A band-filling lower bound for the infinite-U Hubbard model on the hyperkagome lattice at n = 1/3

Spin-½ electrons move on an infinite three-dimensional lattice with sites A, B, C, D, E and F in each cell, and the operators c are projected so that no site is doubly occupied. Each cell's bonds, with the far end's cell offset in brackets, are A–B, A–C, A–D, B–C, B–E, C–F, D–B(1,0,0), D–E(1,0,0), E–C(0,1,0), E–F(0,1,0), F–A(0,0,1), F–D(0,0,1). Each site has four bonds.

  H = −Σ_bonds t T_ij,

with T_ij = Σ_σ (c†_iσ c_jσ + h.c.) and n_i = n_i↑ + n_i↓. Here t = −1. There are n = 1/3 electrons per site, or 2 per cell, and e is the ground-state energy per site. How well does Pauli's principle for the projected operators bound e?

Bounds are rounded outwards (lower ones down, upper ones up), and a tiny safety margin can shift even round values. Gaps come from the printed numbers.

All sites are equivalent, so a ground state averaged over lattice symmetries and spin rotations has ⟨n_iσ⟩ = 1/6. The projected operators obey {c_iσ, c†_jσ} = δ_ij (1 − n_i,−σ), so a level ε of the hopping matrix holds at most 5/6 of an electron of each spin. For any μ,
  e ≥ (1/3)μ + 2 avg f(ε), with f = min(0, τ) and τ = (5/6)(ε − μ),
where avg is the mean over the levels.

At wave vector k the levels solve ε⁶ − 12ε⁴ − (8 + 2 cos k₁ + 2 cos k₂ + 2 cos k₃ + 2 cos(k₁ + k₂ + k₃))ε³ + (30 − 6 cos k₁ − 6 cos k₂ − 6 cos k₃ − 2 cos(k₁ + k₂) − 2 cos(k₁ + k₃) − 2 cos(k₂ + k₃) − 6 cos(k₁ + k₂ + k₃))ε² + (24 − 8 cos(k₁ + k₂) − 8 cos(k₁ + k₃) − 8 cos(k₂ + k₃))ε − 8 + 8 cos k₁ + 8 cos k₂ + 8 cos k₃ − 8 cos(k₁ + k₂) − 8 cos(k₁ + k₃) − 8 cos(k₂ + k₃) + 8 cos(k₁ + k₂ + k₃) = 0. Let w sum the products of t over the walks of j steps from A to each site. By j:
    1: −1 on F(0,0,−1), B, C, D. Σw² = 4.
    2: 4 on A; 1 on D(−1,0,0), E(0,−1,−1), E(0,−1,0), C(0,0,−1), F(0,0,−1), B, C, D, E, F, B(1,0,0), E(1,0,0). Σw² = 28.
    3: −7 on 4 sites; −4 on A; −2 on 8 sites; −1 on 16 sites. Σw² = 260.
    4: 28 on A; 15 on 4 sites; 11 on 8 sites; 3 on 16 sites; 1 on 32 sites. Σw² = 2828.
    5: −65 on 4 sites; −60 on A; −32 on 8 sites; −16 on 16 sites; −4 on 32 sites; −2 on 10 sites; −1 on 44 sites. Σw² = 33384.
    6: 260 on A; 189 on 4 sites; 129 on 8 sites; 56 on 16 sites; 24 on 4 sites; 23 on 12 sites; 22 on 16 sites; 11 on 8 sites; 10 on A(−1,0,−1), A(1,0,1); 6 on 24 sites; 5 on 20 sites; 2 on 6 sites; 1 on 64 sites. Σw² = 412804.
The moment M_j = avg ε^j is (−1)^j w at the start, and M_2j = Σw². These and longer walks give M_1 = 0, M_2 = 4, M_3 = 4, M_4 = 28, M_5 = 60, M_6 = 260, M_7 = 756 and M_8 = 2828.

A site's |t| add up to 4, so x = ε/4 lies in [−1, 1], and any polynomial p(x) ≤ f there gives a bound. It suffices that p ≤ 0 and p ≤ τ, which exact root isolation confirms. The mean of x^j is M_j/4^j, shown rounded where it is long.
  μ = −1.5: τ = (5/6)ε + 1.25, p = −1.333x² + 0.667x − 0.084, and −0.5 + 2(−0.084 − 1.333 × 0.25) gives e ≥ −1.3345.
  μ = −1.8: τ = (5/6)ε + 1.5, p = −1.707x⁴ + 1.805x³ − 0.014x² − 0.245x − 0.032, and −0.6 + 2(−0.032 − 0.014 × 0.25 + 1.805 × 0.0625 − 1.707 × 0.10938) gives e ≥ −0.8188.
  μ = −1.9: τ = (5/6)ε + 19/12, p = −4.24x⁶ + 6.677x⁵ − 1.474x⁴ − 1.645x³ + 0.501x² + 0.1x − 0.033, and −19/30 + 2(−0.033 + 0.501 × 0.25 − 1.645 × 0.0625 − 1.474 × 0.10938 + 6.677 × 15/256 − 4.24 × 65/1024) gives e ≥ −0.7328.
For the last, with each entry rounded from its exact value:
ε | τ | f | p
−4 | −1.750 | −1.750 | −10.378
−3 | −0.917 | −0.917 | −1.938
−2 | −0.083 | −0.083 | −0.119
−1 | 0.750 | 0 | −0.014
0 | 1.583 | 0 | −0.033
1 | 2.417 | 0 | −0.003
2 | 3.250 | 0 | −0.013
3 | 4.083 | 0 | −0.007
4 | 4.917 | 0 | −0.114

Upper bounds come from trial states. Uncorrelated sites, filled at random, have energy 0. A Fermi sea with one fixed spin direction on each site (a net spin of 0.17 per site) gives e ≤ −0.666285. Separate rods holding 19/24 of the bonds, in matrix-product states of bond dimension 50, give e ≤ −0.581072. A gap is the distance from a lower bound to −0.666285, relative to the energy 0.666285 gained over the uncorrelated sites.

Higher degrees use longer walks:
highest degree allowed | μ | lower bound | gap | seconds
2 | −1.5 | −1.334500 | 100% | 0.2
4 | −1.8 | −0.818782 | 23% | 0.2
6 | −1.9 | −0.732717 | 10% | 0.2
8 | −1.95 | −0.701869 | 5.3% | 0.2
12 | −1.97 | −0.688778 | 3.4% | 0.4
16 | −1.99 | −0.678763 | 1.9% | 0.5
24 | −2 | −0.672912 | 0.99% | 0.9

Without the projection, the degree-24 bound on the free band is −0.674461, a gap of 1.2%.

Anderson's bound instead spreads one cell of H − μN over equivalent terms of an operator h on the sites A000 D000 B100 E100 C110 F110, numbered from 1, and takes its lowest level over all particle numbers. Sites are named by position, so B100 is site B of cell (1,0,0). The best weights, at μ = −2, round to
  h = 2.086 T_23 + 2.086 T_24 + 2.086 T_34 + 3.828(T_45 + T_46)/2 + 1.914 T_56 + 2.086 n_2 + 2.086 n_3 + 4 n_4 + 3.828(n_5 + n_6)/2.
With 0, 1, 2, … electrons the lowest levels are about 0.000, 0.000, 0.000, 0.000, 0.000, 3.99, 12.00. The proved minimum gives e ≥ [−0.000001 − 2 × 2]/6 ≥ −0.666667.
Below, n varies, and new upper bounds are from mean-field states.
n | no projection | degree 24 | cluster | upper bound
1/8 | −0.255779 | −0.255498 | −0.250001 | −0.249857
1/4 | −0.507795 | −0.506626 | −0.500001 | −0.499715
1/3 | −0.674461 | −0.672912 | −0.666667 | −0.666285
1/2 | −1.005947 | −1.000211 | −1.000001 | −0.877137
3/4 | −1.474616 | −1.106266 | −0.843978 | −0.717351
7/8 | −1.638985 | −0.750463 | −0.500001 | −0.422264
The cluster beats the degree-24 bound in every row.

Result: −0.666667 ≤ e ≤ −0.666285, a gap of 0.057%. The lower bound comes from the cluster, as worked above.